Critical couplings of the tail 1/r⁸ − 1/r¹⁰ outside a hard core in two dimensions, from Birman–Schwinger traces

In the continuum in two dimensions, H = −∇² − g v(r) (ħ = 1, mass ½), with v(r) = 1/r⁸ − 1/r¹⁰ outside a hard core at r = 1, where the wavefunction vanishes. Bound states with |m| = 1 appear at couplings g₁ < g₂ < …. Bound the first two from the sums Tₙ = Σⱼ gⱼ⁻ⁿ, then repeat for |m| = 2 and for |m| = 3.

Bounds are rounded outwards (lower ones down, upper ones up). Percentages come from the printed numbers.

At zero energy the decaying radial function is f/r, with f″ − f′/r = −g v f and f(∞) = 1. It fits the core when the Jost function D(g) = f(1) vanishes. In f = Σ(−g)ⁿfₙ, with f₀ = 1, the step from v fₙ to fₙ₊₁ turns r^(−p) into r^(2−p)/((p − 2)p). With D = Σ(−g)ⁿdₙ:

v f₀ = 1/r⁸ − 1/r¹⁰
f₁ = 1/(48r⁶) − 1/(80r⁸)
d₁ = 1/48 − 1/80 = 1/120 ≈ 0.008333333
v f₁ = 1/(48r¹⁴) − 1/(30r¹⁶) + 1/(80r¹⁸)
f₂ = 1/(8064r¹²) − 1/(6720r¹⁴) + 1/(23040r¹⁶)
d₂ = 1/8064 − 1/6720 + 1/23040 = 1/53760 ≈ 0.00001860119
v f₂ = 1/(8064r²⁰) − 11/(40320r²²) + 31/(161280r²⁴) − 1/(23040r²⁶)
f₃ = 1/(2903040r¹⁸) − 1/(1612800r²⁰) + 31/(85155840r²²) − 1/(14376960r²⁴)
d₃ = 1/2903040 − 1/1612800 + 31/85155840 − 1/14376960 = 157/8302694400 ≈ 1.890952×10⁻⁸
d₄ ≈ 1.094940×10⁻¹¹, d₅ ≈ 4.088867×10⁻¹⁵, d₆ ≈ 1.065846×10⁻¹⁸

Decimals are shown rounded, and later steps use unrounded values. D is the determinant Π(1 − g/gⱼ) of a positive kernel, so T₁ = d₁, T₂ = d₁T₁ − 2d₂, and so on by Newton's identities:

T₂ = 1/14400 − 1/26880 = 13/403200 ≈ 0.00003224206
T₃ = 13/48384000 − 1/6451200 + 157/2767564800 = 131/768768000 ≈ 1.704025×10⁻⁷
T₄ ≈ 1.420021×10⁻⁹ − 5.997408×10⁻¹⁰ + 1.575794×10⁻¹⁰ − 4.379758×10⁻¹¹ ≈ 9.340620×10⁻¹⁰
T₅ ≈ 5.153042×10⁻¹², T₆ ≈ 2.846423×10⁻¹⁴

Positivity means Tₙ^(−1/n) < g₁ < Tₙ₋₁/Tₙ. By Bonferroni's inequalities, the first zero of D cut off at order n is a lower bound for odd n and an upper one for even n. A validated node count gives 180.976820 < g₁ < 180.976821, and brackets give each printed bound's relative error, from the middle of that interval.

n | Tₙ^(−1/n) | Tₙ₋₁/Tₙ | zero at order n
1 | 120 (34%) | none | 120 (34%)
2 | 176.1 (2.7%) | 259 (43%) | none
3 | 180.37 (0.34%) | 189.3 (4.6%) | 177.8 (1.8%)
4 | 180.886 (0.050%) | 182.5 (0.84%) | 181.22 (0.13%)
5 | 180.961 (0.0087%) | 181.27 (0.16%) | 180.965 (0.0065%)
6 | 180.9742 (0.0014%) | 181.036 (0.033%) | 180.97722 (0.00022%)

Four traces also define a 2×2 Ritz problem, (T₁ − gT₂)(T₃ − gT₄) = (T₂ − gT₃)², or g² − 2121.942g + 352591.4 = 0. Its roots G₁ ≈ 181.728 and G₂ ≈ 1940.2 give g₁ ≤ 181.73, 2.0 times closer than T₃/T₄, and g₂ ≤ 1941. Taking G₂⁻⁴ ≈ 7.06×10⁻¹⁴ out of T₄ raises that trace's bound from 180.8864 to g₁ ≥ 180.8898, which removes 3.8% of its error. Taking G₁⁻² ≈ 0.000030280 out of T₂ gives g₂ ≥ 713, which is 17% below the node count's g₂ ≈ 863.09.

For |m| = 2, the divisor is (p − 2)(p + 2):
v f₀ = 1/r⁸ − 1/r¹⁰
f₁ = 1/(60r⁶) − 1/(96r⁸)
d₁ = 1/60 − 1/96 = 1/160 = 0.00625
v f₁ = 1/(60r¹⁴) − 13/(480r¹⁶) + 1/(96r¹⁸)
f₂ = 1/(11520r¹²) − 13/(120960r¹⁴) + 1/(30720r¹⁶)
d₂ = 1/11520 − 13/120960 + 1/30720 = 23/1935360 ≈ 0.00001188409
d₃ = 479/44281036800, d₄ ≈ 5.758666×10⁻¹²
T₂ = 1/25600 − 23/967680 = 37/2419200 ≈ 0.00001529431
T₃ = 37/387072000 − 23/309657600 + 479/14760345600 = 31/576576000 ≈ 5.376568×10⁻⁸
T₄ ≈ 3.360355×10⁻¹⁰ − 1.817590×10⁻¹⁰ + 6.76079×10⁻¹¹ − 2.30347×10⁻¹¹ ≈ 1.988497×10⁻¹⁰
Then g² − 2793.629g + 678437.2 = 0, so 266.30 ≤ g₁ ≤ 268.7 and, from T₂, 832 ≤ g₂ ≤ 2525.

For |m| = 3, the divisor is (p − 2)(p + 4):
v f₀ = 1/r⁸ − 1/r¹⁰
f₁ = 1/(72r⁶) − 1/(112r⁸)
d₁ = 1/72 − 1/112 = 5/1008 ≈ 0.004960317
v f₁ = 1/(72r¹⁴) − 23/(1008r¹⁶) + 1/(112r¹⁸)
f₂ = 1/(15552r¹²) − 23/(282240r¹⁴) + 1/(39424r¹⁶)
d₂ = 1/15552 − 23/282240 + 1/39424 = 2741/335301120 ≈ 8.174742×10⁻⁶
d₃ ≈ 6.713894×10⁻⁹, d₄ ≈ 3.299558×10⁻¹²
T₂ = 25/1016064 − 2741/167650560 = 173/20956320 ≈ 8.255266×10⁻⁶
T₃ = 173/4224794112 − 2741/67596705792 + 4867403/241658223206400 ≈ 2.054111×10⁻⁸
T₄ ≈ 1.0189042×10⁻¹⁰ − 6.748467×10⁻¹¹ + 3.330305×10⁻¹¹ − 1.319823×10⁻¹¹ ≈ 5.451057×10⁻¹¹
Then g² − 3592.654g + 1202369 = 0, so 368.04 ≤ g₁ ≤ 373.6 and, from T₂, 959 ≤ g₂ ≤ 3220.

In these two cases node counts give g₁ ≈ 266.60 and 368.80, and g₂ ≈ 1039.2 and 1232.9, so g₂/g₁ goes from 4.77 to 3.90 and 3.34. Bargmann's 1/T₁ now falls short of g₁ by 40% and 45%, and T₂^(−1/2) by 4.1% and 5.6%. Since 373.6 < 713, the first |m| = 3 level binds before the second |m| = 1 level.